A bulk exciton with Rashba coupling in both bands

In effective atomic units, H = ½p² + ½(σ_xp_y − σ_yp_x) − 0.4(τ_xp_y − τ_yp_x) − 1/r describes the relative motion at zero total momentum, with Pauli matrices σ and τ for the two carriers and no exchange. Enclose E, the lowest level with J_z = L_z + (σ_z + τ_z)/2 = 2 and even parity in z, in the 3D continuum.

Bounds are rounded outwards (lower ones down, upper ones up), and each ε up to which W ≥ 0 is proved is rounded down. Gaps and percentages come from the printed numbers.

Without the attraction, H₀ has the lowest band ½p² − √((0.9p_y)² + (0.9p_x)²). Its minimum is at |p| = 0.9, where the energy is E₀ = −0.9²/2 = −0.405.

Absorbing the coupling into a matrix gauge field costs at most (0.81 + 0.81)/2, so the diamagnetic inequality gives E ≥ −0.5 − 0.81 = −1.31. Giving 0.175p² to the attraction puts its lowest level in this sector, n = 2, at −0.125/0.35. Then the band of H₀ − 0.175p² starts at −0.9²/1.3 = −81/130. Together, E ≥ −0.9803. From above, the trial function r e^(−λr) with nℓ, m, spin = 2p, 1, ↑↑ has ⟨H⟩ = 0.5λ² − 0.5λ, and λ = 0.5 gives E ≤ −0.125.

To prove E ≥ ε, show that H − ε has no negative eigenvalue. For a share t of the kinetic energy, write H − ε = [t(p² + λ²)/2 − 1/r] + W. The bracket is diagonal in the Sturmians, which are Coulomb functions with the common exponent λ and ⟨1/r⟩ = 1. Its entries are tλn − 1, with n = radial nodes + ℓ + 1, so only the first few are negative. If W ≥ 0, then W ≥ WP(PWP)⁻¹PW for any projector P (Aronszajn), and with P on a few Sturmians that leaves a finite matrix. For one function φ, with w = ⟨s, Wφ⟩ on each Sturmian s, the determinant changes sign, so that one negative eigenvalue is lifted, if ⟨φ, Wφ⟩ + Σw²/(tλn − 1) < 0. Sturmians left out of a table have w = 0.

Take t = 0.3, λ = 1.3 and ε = −0.84. Then the band of H₀ − 0.15p² starts at −0.9²/1.4 = −81/140. That is at least ε + tλ²/2 = −0.5865, so W ≥ 0. For the single Sturmian φ with nℓ, m, spin = 2p, 1, ↑↑,
  Wφ = [1.82/r − 0.005 + ½(σ_xp_y − σ_yp_x) − 0.4(τ_xp_y − τ_yp_x)]φ.
The table has each operator's element between s and φ at λ = 1. By scaling, w is their sum with the weights −0.005/1.3 ≈ −0.0038462, 0.5 and −0.4, plus 1.82 for s = φ.
s (nℓ, m, spin) | overlap | σ_xp_y − σ_yp_x | τ_xp_y − τ_yp_x | w | tλn − 1 | w²/(tλn − 1)
2p, 1, ↑↑ | 2 | 0 | 0 | 1.812 | −0.22 | −14.92
3p, 1, ↑↑ | −1 | 0 | 0 | 0.003846 | 0.17 | 8.7e-5
3d, 2, ↑↓ | 0 | 0 | −2 | 0.8000 | 0.17 | 3.765
3d, 2, ↓↑ | 0 | −2 | 0 | −1.000 | 0.17 | 5.882
The last column and ⟨φ, Wφ⟩ = 1.812 add up to −3.5 < 0. That lifts the bracket's only negative entry, so E ≥ −0.84.

Now P takes all Sturmians with n ≤ N. The upper bound is Rayleigh–Ritz's in the same shells, with its own λ, and both are checked in interval arithmetic.
N | functions | λ | t | lower | upper | gap/binding | seconds, given λ
2 | 1 | 1.3 | 0.3 | −0.84 | −0.12 | 2.6 | 0.008
3 | 4 | 1.2 | 0.28 | −0.765 | −0.44 | 1.2 | 0.008
4 | 9 | 1.2 | 0.245 | −0.714 | −0.646 | 0.24 | 0.009
6 | 25 | 1.2 | 0.228 | −0.6893 | −0.6813 | 0.029 | 0.01
8 | 49 | 1.2 | 0.225 | −0.68601 | −0.68524 | 0.0027 | 0.02
11 | 100 | 1.2 | 0.225 | −0.6856835 | −0.685664 | 6.9e-5 | 0.03
15 | 196 | 1.2 | 0.22 | −0.68567633 | −0.68567622 | 3.9e-7 | 0.04
The binding energy obeys 0.28067622 ≤ E₀ − E ≤ 0.28067633, and relative gaps use its lower end. The earlier lower bounds fall short of the best upper one by 222% (diamagnetic inequality), 105% (shared kinetic energy) and 55% (one-function projection).

Perturbation theory from −1/8 adds −0.82 (ℓ = 2) at second order. Its total, −0.945, is below the best lower bound by 92% of the binding energy.

Keeping only the lowest angular momenta, at N = 11 and the same λ, with t searched afresh:
max ℓ | its weight in ψ at N = 15 (uncertified) | lower | upper
1 | 0.2732 | −0.83 | −0.12
2 | 0.4403 | −0.755 | −0.45
3 | 0.2262 | −0.711 | −0.662
4 | 0.0402 | −0.6951 | −0.6764
5 | 0.0151 | −0.6881 | −0.6835

At N = 11 and λ = 1.2, a small t leaves more Sturmians with tλn < 1, and a large t makes W ≥ 0 fail sooner:
t | 1/(tλ) | W ≥ 0 is proved up to ε = | lower
0.02 | 41.7 | −0.4277 | none found
0.06 | 13.9 | −0.4741 | none found
0.1 | 8.33 | −0.5220 | −0.68581
0.225 | 3.70 | −0.6846 | −0.6856835
0.45 | 1.85 | −1.0604 | −1.061

The best Ritz function's moments (uncertified), with the first trial's in brackets, are ⟨1/r⟩ ≈ 0.397 (0.250), ⟨r⟩ ≈ 3.01 (5.00), ⟨σ_xp_y − σ_yp_x⟩ ≈ −1.08 (0), ⟨τ_xp_y − τ_yp_x⟩ ≈ 1.08 (0), ⟨σ_z⟩ ≈ 0.106 (1.00) and ⟨σ·τ⟩ ≈ −0.937 (1.00).

Other levels, bounded the same way:
sector | level | lower | upper | level − E ≥ | ≤
J_z = 0, even mirror parity, even in z | 1 | −0.50991 | −0.50990 | 0.17576 | 0.17578
J_z = 0, odd mirror parity, even in z | 1 | −1.10242 | −1.10239 | −0.41675 | −0.41671
J_z = 1, even in z | 1 | −0.96363 | −0.96362 | −0.27796 | −0.27794

The sector's lowest level of H + g(σ_xp_y − σ_yp_x) is concave in g, and its slope is the mean ⟨σ_xp_y − σ_yp_x⟩. So the chords between lower bounds at ±g and E ≤ −0.68567622 enclose that mean.
g | lower at g | lower at −g | mean ≥ | ≤
0.1 | −0.79885947 | −0.58200310 | −1.132 | −1.036
0.01 | −0.69656792 | −0.67487975 | −1.0892 | −1.0796
0.002 | −0.68784705 | −0.68350941 | −1.0855 | −1.0834